LiH³⁺ in a hard spheroid

Let r₁ and r₂ be the distances from z = −0.25 and z = 0.25 on the axis. An electron is kept to r₁ + r₂ < 2.5, with ψ = 0 on the boundary and H = −½∇² − 1/r₁ − 3/r₂, in atomic units. Enclose E, the lowest level with L_z = 0, in the 3D continuum.

Bounds are rounded outwards (lower ones down, upper ones up), as are the least and greatest ratios before they are added. Gaps come from the printed numbers.

Removing the wall and merging the charges gives E ≥ −8.

With ξ, η = (r₁ ± r₂)/0.5 and ψ = f(ξ)g(η), 2r₁r₂(H − ε)ψ/ψ = α(ξ) + β(η), where
  αf = (1 − ξ²)f″ − 2ξf′ − (0.125εξ² + 2ξ)f,
  βg = (η² − 1)g″ + 2ηg′ + (0.125εη² − η)g.
For positive f and g that vanish at the wall, min α + min β ≥ 0 proves E ≥ ε, and max α + max β ≤ 0 proves E ≤ ε, since (H − ε)ψ/ψ then has one sign (Barta). Put ξ = 1 + 4t in f and η = 1 − 2t in g, with derivatives in t from now on. When a quotient's numerator and denominator are expanded in t^j(1 − t)^(n − j), it is a weighted mean of the ratios of their coefficients.

At ε = −8:
  αf = −(½t + t²)f″ − (0.5 + 2t)f′ − (1 − 16t²)f, and a finite α needs f″(1) = −(5/3)f′(1),
  f = (1 − t)(42 − 94t + 94t² − 45t³ + 9t⁴) = 42 − 136t + 188t² − 139t³ + 54t⁴ − 9t⁵,
  α = (26 + 58t + 39.5t² − 761.5t³ + 1225t⁴ − 720t⁵ + 144t⁶)/(42 − 94t + 94t² − 45t³ + 9t⁴),
  with ratios 26/42 ≈ 0.619, 214/158 ≈ 1.354, 719.5/254 ≈ 2.833, 496.5/231 ≈ 2.149, 147.5/128 ≈ 1.152, 49.5/41 ≈ 1.207, 11/6 ≈ 1.833.
  βg = −(t − t²)g″ − (1 − 2t)g′ − (2 − 6t + 4t²)g,
  g = 17 − 24t + 20t² − 9t³ + 2t⁴,
  β = (−10 + 22t − 51t² + 94t³ − 98t⁴ + 48t⁵ − 8t⁶)/(17 − 24t + 20t² − 9t³ + 2t⁴),
  with ratios −10/17 ≈ −0.588, −38/78 ≈ −0.487, −91/155 ≈ −0.587, −90/171 ≈ −0.526, −52/110 ≈ −0.473, −20/39 ≈ −0.513, −3/6 ≈ −0.500.
Since 0.61 − 0.59 > 0, E ≥ −8.

At ε = −5:
  αf = −(½t + t²)f″ − (0.5 + 2t)f′ − (1.375 + 3t − 10t²)f,
  f = (1 − t)(28 − 53t + 50t² − 24t³ + 5t⁴) = 28 − 81t + 103t² − 74t³ + 29t⁴ − 5t⁵,
  α = (2 − 14.625t + 81.75t² − 279.5t³ + 415.125t⁴ − 255t⁵ + 50t⁶)/(28 − 53t + 50t² − 24t³ + 5t⁴),
  with ratios 2/28 ≈ 0.071, −2.625/115 ≈ −0.023, 38.625/205 ≈ 0.188, −58.75/206 ≈ −0.285, −49.125/123 ≈ −0.399, 2.625/41 ≈ 0.064, −0.25/6 ≈ −0.042.
  βg = −(t − t²)g″ − (1 − 2t)g′ − (1.625 − 4.5t + 2.5t²)g,
  g = 6 − 7t + 4t² − t³,
  β = (−2.75 + 8.375t − 20t² + 25.125t³ − 14.5t⁴ + 2.5t⁵)/(6 − 7t + 4t² − t³),
  with ratios −2.75/6 ≈ −0.458, −5.375/23 ≈ −0.234, −14/36 ≈ −0.389, (−97/8)/29 ≈ −0.418, −4.5/12 ≈ −0.375, −1.25/2 ≈ −0.625.
Since 0.19 − 0.23 < 0, E ≤ −5.

Polynomials fitted to flatten α and β do better, and are checked exactly. Numerical solutions guide the fits and each ε. The ranges are taken at ε ≈ E, and gaps are relative to the free level's binding 9/2 for charge 3. Degrees 2, 3 and 4 gave no enclosure.
degree | range of α | range of β | lower | upper | relative gap | seconds
6 | 0.024 | 5.2e-5 | −6.242 | −6.149 | 0.021 | 0.2
8 | 0.0025 | 2.1e-7 | −6.1950 | −6.1859 | 0.0020 | 0.2
11 | 7.7e-5 | 2.1e-11 | −6.19161 | −6.19132 | 6.4e-5 | 0.2
15 | 4.7e-7 | 3.0e-16 | −6.1914760 | −6.1914742 | 4.0e-7 | 0.2
α and β approach the separation constants 0.4511 and −0.4511 (uncertified).

Varying the wall's ξ:
wall's ξ | lower | upper
3.8 | −5.4529 | −5.4528
5 | −6.1915 | −6.1914
6.6 | −6.3574 | −6.3572
8.2 | −6.3763 | −6.3756